Is the CCSD density matrix that of any state? Nitryl chloride (NO₂Cl) with N–O at 1.7 Å, (10e, 9o)

The model geometry is planar C2v, with these bond lengths in Å: N–Cl 1.88; each N–O 1.18. Angle: O1–N–O2 133°. From there N–O1 and N–O2 are set to 1.7 Å, the pieces moving rigidly. H is the Coulomb Hamiltonian of 10 electrons in the 9 natural orbitals of a ¹A₁ CASSCF/cc-pVDZ solution, with 15 inner orbitals (8 a₁, 2 b₁, 5 b₂) kept full. This finite model is defined by its integrals in double precision, and its lower bounds say nothing about the continuum.

Orbitals (C2v labels; main atomic weights):
1 (a₁): mainly s; N 2s 71%, Cl 3p 13%
2 (a₁): σ(N–Cl); N 2p 42%, Cl 3p 34%
3 (b₁): π(N–O); N 2p 60%, O 2p 40%
4 (b₂): σ(N–O); O 2p 56%, N 2p 43%
5 (a₂): nonbonding π; O 2p 100%
6 (b₁): π*(N–O); O 2p 60%, N 2p 39%
7 (a₁): σ*(N–O); O 2p 71%, N 2s 17%
8 (b₂): σ*(N–O); N 2p 51%, O 2p 45%
9 (a₁): σ*(N–Cl); N 2p 46%, Cl 3p 45%

The determinant Φ with occupations |222220000⟩ lies at −663.1166 hartree. E is H's lowest singlet eigenvalue, in millihartree (mEh) from there, and −E will be called the correlation energy. Which positivity conditions do the CCSD moments break, and does that take the CCSD energy below E?

Energy bounds are rounded outwards (lower ones down, upper ones up), and the Hartree–Fock, MP2, CCSD and CCSD(T) energies towards E. The bounds' gaps, and the percentages that follow, come from the printed numbers.

⟨H⟩ is linear in the one- and two-electron density matrices (the moments), so its minimum under conditions that every state obeys is a lower bound, here certified in interval arithmetic. The minimizing moments are called the optimum. With annihilators a, occupations n = a†a and their total N, ⟨B†B⟩ ≥ 0 for any linear combination B of monomials aa (D), a†a† (Q) or a†a (G). For aaa (T1) or a†aa (T2), the three-electron terms cancel in ⟨B†B + BB†⟩ ≥ 0. The moments are spin-invariant, and obey the sum rules ⟨X(N − 10)⟩ = ⟨XS_z⟩ = 0 for X = 1 or a†a.

Full CI (1,380 ¹A₁ functions) gives a state Ψ with the leading weights |222220000⟩ 0.667, |222202000⟩ 0.086, |222111100⟩ 0.047, |221121010⟩ 0.022, |220222000⟩ 0.016, |221112100⟩ 0.015. Another singlet lies only about 76 mEh higher, so an optimum may resemble a mixture of states more than Ψ. Ψ proves E ≤ −360.23 and is numerically exact, so a lower bound's gap to that is its own slack. MP2, CCSD (iterated from the CISD amplitudes) and CCSD(T) are floating-point values for the same H, on the restricted Hartree–Fock solution that Φ relaxes to. Its HOMO–LUMO gap is 0.44 hartree. In mEh from Φ, it lies at −60.83, MP2 at −221.86, CCSD at −327.54 and CCSD(T) at −347.63.

The CCSD moments are symmetrized matrix elements between its left (Λ) and right states. They obey the sum rules and give its energy, but since the two states differ, squares need not be positive. Like the optima, they are uncertified. In this selection, n with no arrow counts both spins, and S is an orbital's spin.
rounded mean of | Ψ | CCSD | DQG+T1+T2 | DQG
n₁ | 1.962 | 1.970 | 1.955 | 1.940
n₂ | 1.897 | 1.919 | 1.884 | 1.876
n₃ | 1.880 | 1.899 | 1.853 | 1.793
n₄ | 1.797 | 1.830 | 1.784 | 1.811
n₅ | 1.679 | 1.855 | 1.642 | 1.556
n₆ | 0.425 | 0.223 | 0.438 | 0.425
n₇ | 0.188 | 0.154 | 0.242 | 0.340
n₈ | 0.102 | 0.086 | 0.121 | 0.142
n₉ | 0.069 | 0.064 | 0.081 | 0.115
a†₆↑a†₆↓a₅↓a₅↑ | −0.270 | −0.098 | −0.257 | −0.287
a†₉↑a†₉↓a₂↓a₂↑ | −0.127 | −0.132 | −0.130 | −0.170
a†₆↑a†₆↓a₃↓a₃↑ | −0.118 | −0.151 | −0.125 | −0.148
S₄·S₇ | −0.035 | −0.057 | −0.033 | −0.018
S₅·S₆ | −0.030 | −0.066 | −0.034 | −0.027

An eigenvalue is the least value of a condition's mean square over B with coefficients of norm 1. For the CCSD moments:
condition | eigenvalue | its operator B
D | −0.0073 | 0.88 a₆↓a₆↑ − 0.27 a₇↓a₇↑ + 0.20 a₈↓a₈↑ − 0.18 a₆↓a₃↑ + 0.18 a₆↑a₃↓ + …
Q | −0.0068 | 0.91 a†₃↑a†₃↓ + 0.30 a†₄↑a†₄↓ + 0.18 a†₆↑a†₆↓ − 0.11 a†₅↑a†₅↓ + 0.10 a†₃↑a†₆↓ + …
G | −0.017 | 0.53 a†₃↑a₆↑ + 0.53 a†₃↓a₆↓ + 0.38 a†₄↑a₈↑ + 0.38 a†₄↓a₈↓ − 0.19 a†₂↑a₇↑ + …
T1 | −0.0092 | 0.63 a₆↓a₆↑a₄↑ + 0.41 a₈↑a₆↓a₃↑ − 0.40 a₈↑a₆↑a₃↓ − 0.24 a₈↑a₄↓a₄↑ + 0.23 a₆↓a₄↑a₃↑ + …
T2 | −0.022 | 0.36 a†₃↓a₆↓a₃↑ + 0.34 a†₄↓a₈↓a₃↑ + 0.32 a†₄↑a₈↑a₃↑ − 0.31 n₆↑a₃↑ − 0.27 n₃↑a₆↑ + …

CCSD violates D, for example on orbitals 3 [π(N–O)], 6 [π*(N–O)] and 9 [σ*(N–Cl)]. Take B₁ = a₉↑a₃↑ and B₂ = a₉↑a₆↑.
rounded mean of | Ψ | CCSD
B₁†B₁ = n₃↑n₉↑ | 0.0309 | 0.0314
B₂†B₂ = n₆↑n₉↑ | 0.0077 | 0.0001
B₁†B₂ = n₉↑a†₃↑a₆↑ | 0.0005 | 0.0068
In the last column the cross term's size exceeds the Cauchy–Schwarz limit √(0.0314×0.0001) = 0.0018. For B = B₁ − 3B₂, ⟨B†B⟩ = 0.0314 + 9×0.0001 − 6×0.0068 = −0.0085, against 0.0972 in Ψ.

CCSD violates Q, for example on orbitals 3 [π(N–O)] and 6 [π*(N–O)]. Take B₁ = a†₆↑a†₆↓ and B₂ = a†₃↑a†₃↓.
rounded mean of | Ψ | CCSD
B₁†B₁ = (1−n₆↑)(1−n₆↓) = 1 − n₆↑ − n₆↓ + n₆↑n₆↓ | 0.7364 | 0.8155
B₂†B₂ = (1−n₃↑)(1−n₃↓) = 1 − n₃↑ − n₃↓ + n₃↑n₃↓ | 0.0241 | 0.0250
B₁†B₂ = a₆↓a₆↑a†₃↑a†₃↓ = a†₃↑a†₃↓a₆↓a₆↑ | −0.1179 | −0.1510
In the last column the cross term's size exceeds the Cauchy–Schwarz limit √(0.8155×0.0250) = 0.1428. For B = B₁ + 5B₂, ⟨B†B⟩ = 0.8155 + 25×0.0250 − 10×0.1510 = −0.0695, against 0.1599 in Ψ.

CCSD violates G, for example on orbitals 3 [π(N–O)] and 6 [π*(N–O)]. Take B₁ = a†₆↑a₃↓, B₂ = a†₆↑a₆↓ and B₃ = a†₃↑a₆↓.
rounded mean of | Ψ | CCSD
B₁†B₁ = n₃↓(1−n₆↑) = n₃↓ − n₃↓n₆↑ | 0.7656 | 0.8662
B₂†B₂ = (1−n₆↑)n₆↓ = n₆↓ − n₆↑n₆↓ | 0.0510 | 0.0733
B₃†B₃ = (1−n₃↑)n₆↓ = n₆↓ − n₃↑n₆↓ | 0.0383 | 0.0280
B₁†B₂ = (1 − n₆↑)a†₃↓a₆↓ | −0.0125 | 0.0367
B₁†B₃ = a†₃↓a₆↑a†₃↑a₆↓ = −a†₃↑a†₃↓a₆↓a₆↑ | 0.1179 | 0.1510
B₂†B₃ = −n₆↓a†₃↑a₆↑ | −0.0125 | −0.0090
For B = B₁ − B₂ − 5B₃, the last column gives ⟨B†B⟩ = 0.8662 + 0.0733 + 25×0.0280 − 2×0.0367 − 10×0.1510 − 10×0.0090 = −0.0339, against 0.4951 in Ψ.

CCSD violates T1, for example on orbitals 3 [π(N–O)], 4 [σ(N–O)], 6 [π*(N–O)] and 7, 8 [σ*(N–O)]. Take B₁ = a₈↑a₇↑a₃↑ and B₂ = a₇↑a₆↑a₄↑ (braces are anticommutators).
rounded mean of | Ψ | CCSD
{B₁†, B₁} = n₃↑n₇↑n₈↑ + (1−n₃↑)(1−n₇↑)(1−n₈↑) = 1 − n₃↑ − n₇↑ − n₈↑ + n₃↑n₇↑ + n₃↑n₈↑ + n₇↑n₈↑ | 0.0392 | 0.0397
{B₂†, B₂} = n₄↑n₆↑n₇↑ + (1−n₄↑)(1−n₆↑)(1−n₇↑) | 0.0324 | 0.0257
{B₁†, B₂} = −[n₇↑ + (1−n₇↑)]a†₃↑a†₈↑a₆↑a₄↑ = −a†₃↑a†₈↑a₆↑a₄↑ | −0.0251 | −0.0333
In the last column the cross term's size exceeds the Cauchy–Schwarz limit √(0.0397×0.0257) = 0.0319. For B = 3B₁ + 4B₂, ⟨B†B + BB†⟩ = 9×0.0397 + 16×0.0257 − 24×0.0333 = −0.0307, against 0.2688 in Ψ.

The lower bounds L are:
conditions | L | gap over −E | seconds
DQ | −2508.12 | 596% | 0.1
DQG | −435.74 | 21% | 0.1
DQG+T1 | −402.07 | 12% | 0.5
DQG+T1+T2 | −372.61 | 3.4% | 3.6
Each comes with an identity ⟨H⟩ − L = a sum of squares, which holds for any moments that obey the sum rules. Split by condition, the certificates found give, in mEh:
certificate | moments | D | Q | G | T1 | T2 | rounding | ⟨H⟩ − L
DQ | Ψ | 230.98 | 1916.89 | – | – | – | 0.02 | 2147.89
DQ | CCSD | 225.73 | 1954.85 | – | – | – | 0.00 | 2180.58
DQG | Ψ | 4.88 | 19.48 | 51.14 | – | – | 0.01 | 75.51
DQG | CCSD | 4.40 | 25.73 | 78.08 | – | – | −0.01 | 108.20
DQG+T1 | Ψ | 0.45 | 6.20 | 17.34 | 17.85 | – | 0.00 | 41.84
DQG+T1 | CCSD | 0.48 | 8.64 | 43.11 | 22.30 | – | 0.00 | 74.53
DQG+T1+T2 | Ψ | 0.08 | 0.87 | 3.32 | 0.88 | 7.21 | 0.02 | 12.38
DQG+T1+T2 | CCSD | 0.13 | 3.78 | 14.58 | 2.47 | 24.11 | 0.00 | 45.07

CCSD is at least 32.69 mEh above E (about 9.1% of −E), although no state has its moments. CCSD(T) is at least 12.60 mEh above E (about 3.5% of −E). MP2 is at least 138.37 mEh above E (about 38% of −E).